One electron on the bare nuclei of C₃H₅ClS (SMILES SC1(Cl)CC1)

The 10 nuclei of C₃H₅ClS are fixed by this idealized Z-matrix, in bohr and degrees:
S1
C2 S1 3.3
Cl3 C2 3.35 S1 113
C4 C2 2.85 S1 120 Cl3 −145
C5 C4 2.85 C2 60 S1 −110
H6 S1 2.55 C2 97 Cl3 −40
H7 C4 2.05 C2 119 C5 105
H8 C4 2.05 C2 118 C5 −110
H9 C5 2.05 C2 119 C4 −105
H10 C5 2.05 C2 119 C4 110
One nonrelativistic electron in ℝ³ has H = −½Δ − Σ Zᵢ/rᵢ in atomic units. We enclose the deepest levels of this ion, C₃H₅ClS⁵⁵⁺.

Bounds are rounded outwards (lower ones down, upper ones up). Percentages come from the printed numbers.

Near a nucleus Z, the other 9 attract by Φ + U₁ + U₂ + …, where the multipole Uₗ has the angular mean square (Mₗrˡ)²/(2l+1), so M₁ is the field. Its 1s level should be near e = −Z²/2 − Φ. Distances are shown rounded, but all sums use them unrounded.
S1: Φ = 6/3.3 + 17/5.55 + 6/5.33 + 6/5.34 + 1/2.55 + 1/5.60 + 1/7.01 + 1/5.62 + 1/7.04 ≈ 8.166, so e ≈ −136.166. The fields, 0.55 from Cl3, 0.55 from C2, 0.21 from C4, 0.21 from C5 and 5 more, combine to M₁ = 1.46; M₂ = 0.260 and M₃ = 0.068.
Cl3: Φ = 16/5.55 + 6/3.35 + 6/5.30 + 6/5.28 + 1/5.31 + 1/7.08 + 2×1/5.47 + 1/7.05 ≈ 7.782, so e ≈ −152.282. The fields, 0.53 from C2, 0.52 from S1, 0.22 from C5, 0.21 from C4 and 5 more, combine to M₁ = 1.45; M₂ = 0.273 and M₃ = 0.057.

Cutting space into disjoint balls and their exterior, with Neumann conditions, lowers every level. For a nucleus alone in a ball of radius d, the slopes of hydrogen's regular s and p solutions at Zd give floors, in units of Z²: Cl (d = 0.9) has its first two levels above −0.501×289 and −0.126×289; S (d = 0.9) has its first two levels above −0.501×256 and −0.127×256; C (d = 0.7) has no level under −0.522×36; H (d = 0.6) has no level under −2.557. In Cl3's ball the others attract by at most Σ Z/(distance − 0.9) ≈ 16/4.65 + 6/2.45 + 6/4.40 + 6/4.38 + 1/4.41 + 1/6.18 + 2×1/4.57 + 1/6.15, which rounds up to 9.7. The exterior's potential is harmonic, so it is lowest on some ball's surface. For each ball, here are that attraction, the floors under its first two levels, and the floor under the potential on its surface.
ball | others | first | second | surface
S1 | 10.3 | −138.6 | −42.9 | −28.1
C2 | 19.6 | −38.4 | – | −28.2
Cl3 | 9.7 | −154.5 | −46.2 | −28.6
C4, C5 | 15.0 | −33.8 | – | −23.6
H6 (the worst H) | 16.0 | −18.6 | – | −17.7
So at most 2 levels lie under ρ = −46.2, set by Cl3's second level, and the ground energy is at least −154.5, against −1568 for the united atom. The balls tried give no ρ a full hartree above the 1s levels of C, so those aren't enclosed.

With that count, Temple's lower bound lies about σ²/(−46.2 − e) under the energy of a trial function with variance σ². A plain 1s has σ² ≈ M₁²/Z² + 9M₂²/2Z⁴ + 45M₃²/Z⁶. The factor 1 + Σ Uₗ(1/(lZ²) + r/((l+1)Z)), over l ≤ L, cancels those multipoles and gains about 9M₁²/4Z⁴ + 15M₂²/2Z⁶ + 525M₃²/8Z⁸.
S1: σ² ≈ 1.46²/256 + 0.260²/14564 + 0.068²/372827 ≈ 0.0083, and with every remainder bounded it is at most 0.0084, costing 0.0084/90.0 = 9.3×10⁻⁵. Polarizing gains 7.3×10⁻⁵ + 3.0×10⁻⁸ + 7.1×10⁻¹¹, and leaves σ² ≤ 5.3×10⁻⁶, 5.3×10⁻⁸, 3.9×10⁻⁸ for L = 1, 2, 3.
Cl3: σ² ≈ 1.45²/289 + 0.273²/18560 + 0.057²/536390 ≈ 0.0073, and with every remainder bounded it is at most 0.0073, costing 0.0073/106 = 6.9×10⁻⁵. Polarizing gains 5.7×10⁻⁵ + 2.3×10⁻⁸ + 3.1×10⁻¹¹, and leaves σ² ≤ 4.5×10⁻⁶, 3.0×10⁻⁸, 2.3×10⁻⁸ for L = 1, 2, 3.

Lehmann's method treats the 2 functions together: if (H−λ)(H−ρ) is negative on the span of m of them, m levels lie between λ and ρ. Terms between sites are bounded by Cauchy–Schwarz. This and Ritz's upper bounds take 0.2 s of interval arithmetic. The table has each level's enclosure without polarization, its widths before rounding as L grows, and the best enclosure.
level | near | L=0 | widths at L=1, 2, 3 | best | width/Φ
1 | Cl3 | [−152.281861, −152.281791] | 4×10⁻⁸, 3×10⁻¹⁰, 2×10⁻¹⁰ | [−152.281848098, −152.281848097] | 1×10⁻⁸%
2 | S1 | [−136.165790, −136.165695] | 6×10⁻⁸, 5×10⁻¹⁰, 4×10⁻¹⁰ | [−136.165769370, −136.165769368] | 2×10⁻⁸%

To more digits S1's e is in [−136.1656958, −136.1656957], so level 2 lies between 7.35×10⁻⁵ and 7.37×10⁻⁵ below it. The balls' −154.5 was 1.5% too low.